Testing a trial state with one node for a three-term power-law potential in three dimensions

(a) A particle in three dimensions has H = −∇² + V with V = r/4 − 2/r + 14/r² (ħ²/2m = 1). E₀ < E₁ < … are its levels with angular momentum ℓ = 2. Writing ψ = r²Yf(r), with Y a spherical harmonic, makes f a radial function in 7 dimensions, with ∇²f = f″ + 6f′/r and weight r⁶. The state f = (r − 17/3)φ with φ = r² e^(−r) has as many nodes as the eigenfunction of E₁, and mean energy C. Prove or refute the claim E₁ ≤ C.
(b) As in (a), with V = r/4 − 4/r + 14/r² and f = (r − 16/3)φ.

Bounds are rounded outwards (lower ones down, upper ones up). Gaps and percentages come from the rounded numbers as printed.

(a) The variational principle covers the trial state only if it is orthogonal to the exact lowest state. Here f′/φ = −r + 26/3 − 34/(3r). Averaging over the normalized φ², ⟨rⁿ⁺¹⟩/⟨rⁿ⟩ = (n + 11)/2, so ⟨1/r²⟩ = 2/45, ⟨1/r⟩ = 1/5, ⟨r⟩ = 11/2, ⟨r²⟩ = 33 and ⟨r³⟩ = 429/2. Then
  norm = ⟨r² − 34r/3 + 289/9⟩ = 33 − 187/3 + 289/9 = 25/9
  kinetic = ⟨r² − 52r/3 + 880/9 − 1768/(9r) + 1156/(9r²)⟩ = 33 − 286/3 + 880/9 − 1768/45 + 2312/405 = 151/81
  potential = ⟨r³/4 − 17r²/6 + 217r/36 + 110/3 − 2006/(9r) + 4046/(9r²)⟩ = 429/8 − 187/2 + 2387/72 + 110/3 − 2006/45 + 8092/405 = 4331/810
so C = (151/81 + 4331/810)/(25/9) = 649/250 = 2.596.

Let ξ = P exp(−∫W dr) have one node. States that vanish at ξ's node form a subspace of codimension one, on which Barta's argument works on each side, so E₁ ≥ inf U with U = Hξ/ξ = V + div W − W² + (2WP′ − ∇²P)/P and div W = W′ + 6W/r. W is chosen to cancel the pole, and primes mean d/dr. Take P = r − 5 and W = 1 − 2/r. Then
  2WP′ − ∇²P = 2 − 10/r = (2/r)(r − 5)
  V + div W − W² = r/4 − 1 + 8/r
  U = r/4 − 1 + 10/r
  r(U − 54/25) = r²/4 − 79r/25 + 10 = (1/4)(r − 158/25)² + 9/625 ≥ 0
so E₁ ≥ 54/25 = 2.16.

A second Ritz value is always an upper bound. Take φ = r^(11/2) e^(−3r/2) and the orthogonal χ = (r − 6)φ. Matrix elements are taken as (g, Hh) = ∫(g′h′ + Vgh). Averaging over the normalized φ², ⟨rⁿ⁺¹⟩/⟨rⁿ⟩ = (n + 18)/3, so ⟨1/r²⟩ = 9/272, ⟨1/r⟩ = 3/17, ⟨r⟩ = 6, ⟨r²⟩ = 38 and ⟨r³⟩ = 760/3. Then
  (φ, Hφ) = ⟨r/4 + 9/4 − 37/(2r) + 177/(4r²)⟩ = 3/2 + 9/4 − 111/34 + 1593/1088 = 2121/1088
  (φ, Hχ) = ⟨r²/4 + 3r/4 − 67/2 + 643/(4r) − 531/(2r²)⟩ = 19/2 + 9/2 − 67/2 + 1929/68 − 4779/544 = 45/544
  (χ, Hχ) = ⟨r³/4 − 3r²/4 − 79r/2 + 1509/4 − 1263/r + 1593/r²⟩ = 190/3 − 57/2 − 237 + 1509/4 − 3789/17 + 14337/272 = 4007/816
  ‖χ‖² = ⟨r² − 12r + 36⟩ = 38 − 72 + 36 = 2
The Ritz values solve (E − 2121/1088)(E − 4007/1632) = 2025/591872, so E₀ ≤ 14377/6528 − √((1651/6528)² + 2025/591872) < 1.943 and E₁ ≤ 14377/6528 + √((1651/6528)² + 2025/591872) < 2.462. That is less than C, so the claim is true here.

So 2.160 ≤ E₁ ≤ 2.462, a gap of 59% of the spacing E₁ − E₀ (0.516). Numerically (uncertified) E₁ ≈ 2.4556. On the same scale the lower bound misses it by 57%, and the upper by 1.2%.

(b) Here f′/φ = −r + 25/3 − 32/(3r). Averaging over the normalized φ², ⟨rⁿ⁺¹⟩/⟨rⁿ⟩ = (n + 11)/2, so ⟨1/r²⟩ = 2/45, ⟨1/r⟩ = 1/5, ⟨r⟩ = 11/2, ⟨r²⟩ = 33 and ⟨r³⟩ = 429/2. Then
  norm = ⟨r² − 32r/3 + 256/9⟩ = 33 − 176/3 + 256/9 = 25/9
  kinetic = ⟨r² − 50r/3 + 817/9 − 1600/(9r) + 1024/(9r²)⟩ = 33 − 275/3 + 817/9 − 320/9 + 2048/405 = 653/405
  potential = ⟨r³/4 − 8r²/3 + 28r/9 + 170/3 − 2368/(9r) + 3584/(9r²)⟩ = 429/8 − 88 + 154/9 + 170/3 − 2368/45 + 7168/405 = 14513/3240
so C = (653/405 + 14513/3240)/(25/9) = 2193/1000 = 2.193.

The Kratzer potential V₀ = 14/r² − 40/(3r) has levels eₙ = −400/(9(n + 5)²). Since
  r(V − V₀ − 64/21) = r²/4 − 64r/21 + 28/3 = (1/4)(r − 128/21)² + 20/441 ≥ 0
min–max gives E₁ ≥ −100/81 + 64/21 = 1028/567.

Take φ = r⁵ e^(−3r/2) and the orthogonal χ = (r − 17/3)φ. Averaging over the normalized φ², ⟨rⁿ⁺¹⟩/⟨rⁿ⟩ = (n + 17)/3, so ⟨1/r²⟩ = 3/80, ⟨1/r⟩ = 3/16, ⟨r⟩ = 17/3, ⟨r²⟩ = 34 and ⟨r³⟩ = 646/3. Then
  (φ, Hφ) = ⟨r/4 + 9/4 − 19/r + 39/r²⟩ = 17/12 + 9/4 − 57/16 + 117/80 = 47/30
  (φ, Hχ) = ⟨r²/4 + 5r/6 − 133/4 + 455/(3r) − 221/r²⟩ = 17/2 + 85/18 − 133/4 + 455/16 − 663/80 = 11/90
  (χ, Hχ) = ⟨r³/4 − 7r²/12 − 1421r/36 + 4255/12 − 9979/(9r) + 3757/(3r²)⟩ = 323/6 − 119/6 − 24157/108 + 4255/12 − 9979/48 + 3757/80 = 1073/270
  ‖χ‖² = ⟨r² − 34r/3 + 289/9⟩ = 34 − 578/9 + 289/9 = 17/9
The Ritz values solve (E − 47/30)(E − 1073/510) = 121/15300, so E₀ ≤ 156/85 − √((137/510)² + 121/15300) < 1.553 and E₁ ≤ 156/85 + √((137/510)² + 121/15300) < 2.119. That is less than C, so the claim is true here.

So 1.813 ≤ E₁ ≤ 2.119, a gap of 54% of the spacing E₁ − E₀ (0.563). Numerically (uncertified) E₁ ≈ 2.1112. On the same scale the lower bound misses it by 53%, and the upper by 1.4%.